Lowest level of a polyomino of 17 squares with attractive walls

· · · · A
· B C D E
F G H I J
K L M N ·
O P · Q ·

In the union of these 17 unit squares, a particle has the energy ∫|∇ψ|² + ∮αψ², so that ∂ψ/∂n + αψ = 0 on the boundary. Here α = −1 on every wall. Bound the lowest eigenvalue λ, in the continuum. Where is the coarse lower bound's slack?

Bounds are rounded outwards (lower ones down, upper ones up). Gaps come from the printed bounds.

A constant ψ gives λ ≤ (−1×22)/17 = −22/17. Along a straight run of squares, the energy per unit probability is at least the lowest level of an interval with the same length and end coefficients.

direction | runs | length | α at the ends | level ≥
along x | A, Q | 1 | −1, −1 | −2.383
along x | BCDE, KLMN | 4 | −1, −1 | −1.067
along x | FGHIJ | 5 | −1, −1 | −1.026
along x | OP | 2 | −1, −1 | −1.440
along y | AEJ, CHM, FKO | 3 | −1, −1 | −1.170
along y | BGLP, DINQ | 4 | −1, −1 | −1.067

No square's two runs are cheaper than A's, so slicing gives λ ≥ −3.553.

From above, try a piecewise bilinear ψ with these corner values:

 ·  ·  ·  · 18 18
 ·  0  0  1  4  7
 0  0  0  0  1  2
 0  0  0  0  1  2
 0  0  0  1  2  ·
 0  0  0  6  6  ·

Summed over A to Q, ∫|∇ψ|² = (960 + 0 + 4 + 52 + 124 + 0 + 0 + 0 + 6 + 6 + 0 + 0 + 4 + 12 + 0 + 0 + 124)/6 = 646/3 and ∫ψ² = (5448 + 0 + 4 + 106 + 502 + 0 + 0 + 0 + 12 + 84 + 0 + 0 + 4 + 42 + 0 + 0 + 568)/36 = 3385/18. The integral of ψ² is 734 where α = −1. So λ ≤ −9336/3385 ≤ −2.758.

Hersch's method gives each shared edge its own number p, and adds p∫ψ² over that edge to the energy on one side and −p∫ψ² on the other, which changes nothing in total. Each square then separates into intervals with these Robin coefficients at their ends (α at walls), and λ is at least the lowest square's level. The table gives each interval's two coefficients and its ground state, with rounded constants and coordinates measured within the square, and adds up the exact levels, each rounded down.

square | x ends: ground state | y ends: ground state | level ≥
A | (−1, −1): cosh(1.54x − 0.77) | (1.5, −1): sinh(0.929y + 0.72) | −2.383 − 0.864 = −3.247
B | (−1, −0.8): cosh(1.46(1−x) − 0.62) | (0.9, −1): cosh(1.02y + 1.4) | −2.125 − 1.033 = −3.158
C | (0.8, −1.4): cosh(1.45x + 0.62) | (0.6, −1): cosh(1.07y + 0.64) | −2.090 − 1.142 = −3.232
D | (1.4, −1.4): exp(1.4x) | (0.8, −1): cosh(1.03y + 1.0) | −1.960 − 1.067 = −3.027
E | (1.4, −1): sinh(0.942x + 0.82) | (0.9, −1.5): cosh(1.54y + 0.67) | −0.889 − 2.362 = −3.251
F | (−1, −0.7): cosh(1.42(1−x) − 0.54) | (0.5, −1): cosh(1.09y + 0.50) | −2.012 − 1.184 = −3.196
G | (0.7, −1.1): cosh(1.15x + 0.70) | (−0.7, −0.9): cosh(1.36y − 0.57) | −1.334 − 1.856 = −3.190
H | (1.1, −1.2): cosh(1.21x + 1.5) | (−0.9, −0.6): cosh(1.32(1−y) − 0.49) | −1.465 − 1.746 = −3.211
I | (1.2, −1.1): sinh(1.09x + 1.5) | (−0.9, −0.8): cosh(1.41(1−y) − 0.65) | −1.184 − 1.975 = −3.159
J | (1.1, −1): sinh(0.985x + 1.4) | (−1, −0.9): cosh(1.50(1−y) − 0.69) | −0.970 − 2.248 = −3.218
K | (−1, −0.9): cosh(1.50(1−x) − 0.69) | (−0.4, −0.5): cosh(0.987y − 0.43) | −2.248 − 0.976 = −3.224
L | (0.9, −2.1): cosh(2.12x + 0.45) | (0.8, 0.7): cos(1.15y − 0.61) | −4.514 + 1.328 = −3.186
M | (2.1, −1.5): sinh(1.47x + 0.87) | (−1, 0.9): cosh(1.02(1−y) + 1.4) | −2.169 − 1.033 = −3.202
N | (1.5, −1): sinh(0.929x + 0.72) | (−1.5, 0.9): cosh(1.54(1−y) + 0.67) | −0.864 − 2.362 = −3.226
O | (−1, −0.7): cosh(1.42(1−x) − 0.54) | (−1, 0.4): cosh(1.11(1−y) + 0.38) | −2.012 − 1.228 = −3.240
P | (0.7, −1): cosh(1.05x + 0.80) | (−1, −0.8): cosh(1.46(1−y) − 0.62) | −1.103 − 2.125 = −3.228
Q | (−1, −1): cosh(1.54x − 0.77) | (−1, 1.5): sinh(0.929(1−y) + 0.72) | −2.383 − 0.864 = −3.247

Hence λ ≥ −3.251, set by E. Subdividing tightens this. Each row below uses the optimal p on its grid for the lower bound, and Rayleigh–Ritz with piecewise biquadratic functions for the upper one. Graded parts grow as 1:3:5:… from both ends.

parts per side | numbers p | functions | lower | upper | gap/(−upper) | time
1 | 23 | 91 | −3.245 | −3.192 | 1.7% | 7 ms
2 equal | 114 | 317 | −3.221 | −3.200 | 0.66% | 10 ms
4 graded | 500 | 1177 | −3.2096 | −3.2041 | 0.17% | 40 ms
8 graded | 2088 | 4529 | −3.2062 | −3.2047 | 0.047% | 0.2 s
16 graded | 8528 | 17761 | −3.20518 | −3.20480 | 0.012% | 0.7 s

With undivided squares, the best p makes all 17 levels equal, and their Lagrange multipliers act as probabilities. On the best trial state the 17 inequalities have a total slack of −3.20480 − (−3.245) ≈ 0.040. The shares, uncertified, are:

square | multiplier | trial probability | slack
A | 81.6% | 81.1% | 38.1%
Q | 9.7% | 10.1% | 4.8%
E | 6.3% | 5.9% | 42.4%
J | 1.0% | 1.0% | 0.1%
D | 0.5% | 0.9% | 8.1%
N | 0.7% | 0.7% | 5.4%
M | <0.1% | 0.1% | 1.0%
the other ten together | 0.2% | 0.2% | 0.1%